A sum of squares for free fermions on a strip of three triangles

The c are fermion operators, and n = c†c. There are N particles. Enclose the lowest eigenvalue E₀ of
  (a) H = n₂ − n₃ + n₄ + (2c†₁c₂ + 2c†₁c₃ + 2c†₂c₃ + 2c†₂c₄ + 2c†₃c₄ + 2c†₃c₅ + 2c†₄c₅ + h.c.); N = 2
  (b) H = −n₂ + n₃ − n₄ − (2c†₁c₂ + 2c†₁c₃ + 3c†₂c₃ + 3c†₂c₄ + 3c†₃c₄ + 2c†₃c₅ + 2c†₄c₅ + h.c.); N = 2

Bounds are rounded outwards (lower ones down, upper ones up). Unless stated otherwise, percentages come from the rounded numbers as printed.

(a) The aim is to write the energy as a constant plus squares A†A, whose means cannot be negative. H is unchanged by complex conjugation and the site permutation (1 5)(2 4). Average the ground state over the group that these generate, and write ≃ between operators that then have equal means. Then H ≃ 2n₂ − n₃ + 8c†₁c₂ + 8c†₁c₃ + 8c†₂c₃ + 4c†₂c₄. Take
  A₁ = 5c₁ + 6c₂ + 4c₃ + 2c₄
    A₁†A₁ = 25n₁ + 36n₂ + 16n₃ + 4n₄ + (30c†₁c₂ + 20c†₁c₃ + 10c†₁c₄ + 24c†₂c₃ + 12c†₂c₄ + 8c†₃c₄ + h.c.) ≃ 25n₁ + 40n₂ + 16n₃ + 60c†₁c₂ + 40c†₁c₃ + 20c†₁c₄ + 64c†₂c₃ + 24c†₂c₄
  A₂ = 4c†₁ − 2c†₂ − 5c†₃ + 3c†₄
    A₂†A₂ = 54 − 16n₁ − 4n₂ − 25n₃ − 9n₄ + (8c†₁c₂ + 20c†₁c₃ − 12c†₁c₄ − 10c†₂c₃ + 6c†₂c₄ + 15c†₃c₄ + h.c.) ≃ 54 − 16n₁ − 13n₂ − 25n₃ + 16c†₁c₂ + 40c†₁c₃ − 24c†₁c₄ + 10c†₂c₃ + 12c†₂c₄
  (Σn − 2) ≃ −2 + 2n₁ + 2n₂ + n₃, whose mean is 0
Let W = 4A₁†A₁ + 3A₂†A₂ − 26(Σn − 2), and compare it with the energy term by term:
operator | coefficient in W | in 36H
c†₁c₂ | 4·60 + 3·16 = 288 | 288
c†₁c₃ | 4·40 + 3·40 = 280 | 288
c†₂c₃ | 4·64 + 3·10 = 286 | 288
c†₂c₄ | 4·24 + 3·12 = 132 | 144
n₂ | 4·40 + 3·(−13) − 26·2 = 69 | 72
n₃ | 4·16 + 3·(−25) − 26 = −37 | −36
n₁ | 4·25 + 3·(−16) − 26·2 = 0 | 0
c†₁c₄ | 4·20 + 3·(−24) = 8 | 0
1 | 3·54 − 26·(−2) = 214 | 0
So 36H ≃ W − 214 + 3n₂ + n₃ + 8c†₁c₃ − 8c†₁c₄ + 2c†₂c₃ + 12c†₂c₄. As ⟨W⟩ ≥ 0 and products of n's have means in [0, 1] and the other terms in [−½, ½], E₀ ≥ (−214 − 4 − 4 − 1 − 6)/36 = −229/36 ≥ −6.3612.

For an upper bound, take the state (unnormalized; a ket lists its sites' occupations, and its own creation operators stand in the order of those sites):
  4|11000⟩ − 5|10100⟩ − 2|10010⟩ + 5|10001⟩ + 6|01100⟩ − 2|01010⟩ − 2|01001⟩ + 6|00110⟩ − 5|00101⟩ + 4|00011⟩ on sites 1, 2, 3, 4 and 5, with ⟨c†₁c₂⟩ = ⟨c†₄c₅⟩ = −36/191, ⟨c†₁c₃⟩ = ⟨c†₃c₅⟩ = −61/191, ⟨c†₂c₃⟩ = ⟨c†₃c₄⟩ = −22/191, ⟨c†₂c₄⟩ = −52/191, ⟨n₂⟩ = ⟨n₄⟩ = 60/191, ⟨n₃⟩ = 122/191
This gives 8·(−36/191) + 8·(−61/191) + 8·(−22/191) + 4·(−52/191) = −1160/191 from the hopping and 2·(60/191) − 122/191 = −2/191 from the site terms. So ⟨H⟩ = −1162/191 ≤ −6.0837.

Hence −6.3612 ≤ E₀ ≤ −6.0837, a gap of 4.6% of the energy that the trial state gains by hopping (6.073). Numerically (uncertified) E₀ ≈ −6.1014, so the lower bound has 94% of the slack. Of the unrounded lower bound's slack in the ground state, in shares rounded to add up, the squares in turn hold 3%, 11%, and the leftover terms 86%.

(b) Average as before. Then H ≃ −2n₂ + n₃ − 8c†₁c₂ − 8c†₁c₃ − 12c†₂c₃ − 6c†₂c₄. Take
  A₁ = 9c₂ − 10c₃ − 3c₄ + 7c₅
    A₁†A₁ = 81n₂ + 100n₃ + 9n₄ + 49n₅ − (90c†₂c₃ + 27c†₂c₄ − 63c†₂c₅ − 30c†₃c₄ + 70c†₃c₅ + 21c†₄c₅ + h.c.) ≃ 49n₁ + 90n₂ + 100n₃ − 42c†₁c₂ − 140c†₁c₃ + 126c†₁c₄ − 120c†₂c₃ − 54c†₂c₄
  A₂ = 6c†₁ + 8c†₂ + 6c†₃ + 5c†₄
    A₂†A₂ = 161 − 36n₁ − 64n₂ − 36n₃ − 25n₄ − (48c†₁c₂ + 36c†₁c₃ + 30c†₁c₄ + 48c†₂c₃ + 40c†₂c₄ + 30c†₃c₄ + h.c.) ≃ 161 − 36n₁ − 89n₂ − 36n₃ − 96c†₁c₂ − 72c†₁c₃ − 60c†₁c₄ − 156c†₂c₃ − 80c†₂c₄
  (Σn − 2) ≃ −2 + 2n₁ + 2n₂ + n₃, whose mean is 0
Let W = A₁†A₁ + 2A₂†A₂ + 8(Σn − 2):
operator | in W | in 36H
c†₁c₂ | −42 + 2·(−96) = −234 | −288
c†₁c₃ | −140 + 2·(−72) = −284 | −288
c†₂c₃ | −120 + 2·(−156) = −432 | −432
c†₂c₄ | −54 + 2·(−80) = −214 | −216
n₂ | 90 + 2·(−89) + 8·2 = −72 | −72
n₃ | 100 + 2·(−36) + 8 = 36 | 36
c†₁c₄ | 126 + 2·(−60) = 6 | 0
n₁ | 49 + 2·(−36) + 8·2 = −7 | 0
1 | 2·161 + 8·(−2) = 306 | 0
So 36H ≃ W − 306 + 7n₁ − 54c†₁c₂ − 4c†₁c₃ − 6c†₁c₄ − 2c†₂c₄. Thus E₀ ≥ (−306 − 27 − 2 − 3 − 1)/36 = −113/12 ≥ −9.4167.

For an upper bound, take the state:
  2|11000⟩ + 3|10100⟩ + 4|10010⟩ + 3|10001⟩ + 2|01100⟩ + 4|01010⟩ + 4|01001⟩ + 2|00110⟩ + 3|00101⟩ + 2|00011⟩ on sites 1, 2, 3, 4 and 5, with ⟨c†₁c₂⟩ = ⟨c†₄c₅⟩ = 34/91, ⟨c†₁c₃⟩ = ⟨c†₃c₅⟩ = 1/7, ⟨c†₂c₃⟩ = ⟨c†₃c₄⟩ = ⟨n₃⟩ = 2/7, ⟨c†₂c₄⟩ = 12/91, ⟨n₂⟩ = ⟨n₄⟩ = 40/91
This gives −8·(34/91) − 8·(1/7) − 12·(2/7) − 6·(12/91) = −760/91 from the hopping and −2·(40/91) + 2/7 = −54/91 from the site terms. So ⟨H⟩ = −814/91 ≤ −8.9450.

Hence −9.4167 ≤ E₀ ≤ −8.9450, a gap of 5.6% of the energy that the trial state gains by hopping (8.352). Numerically E₀ ≈ −8.9680, so the lower bound has 95% of the slack. The squares hold 1%, 3%, and the leftover terms 96%.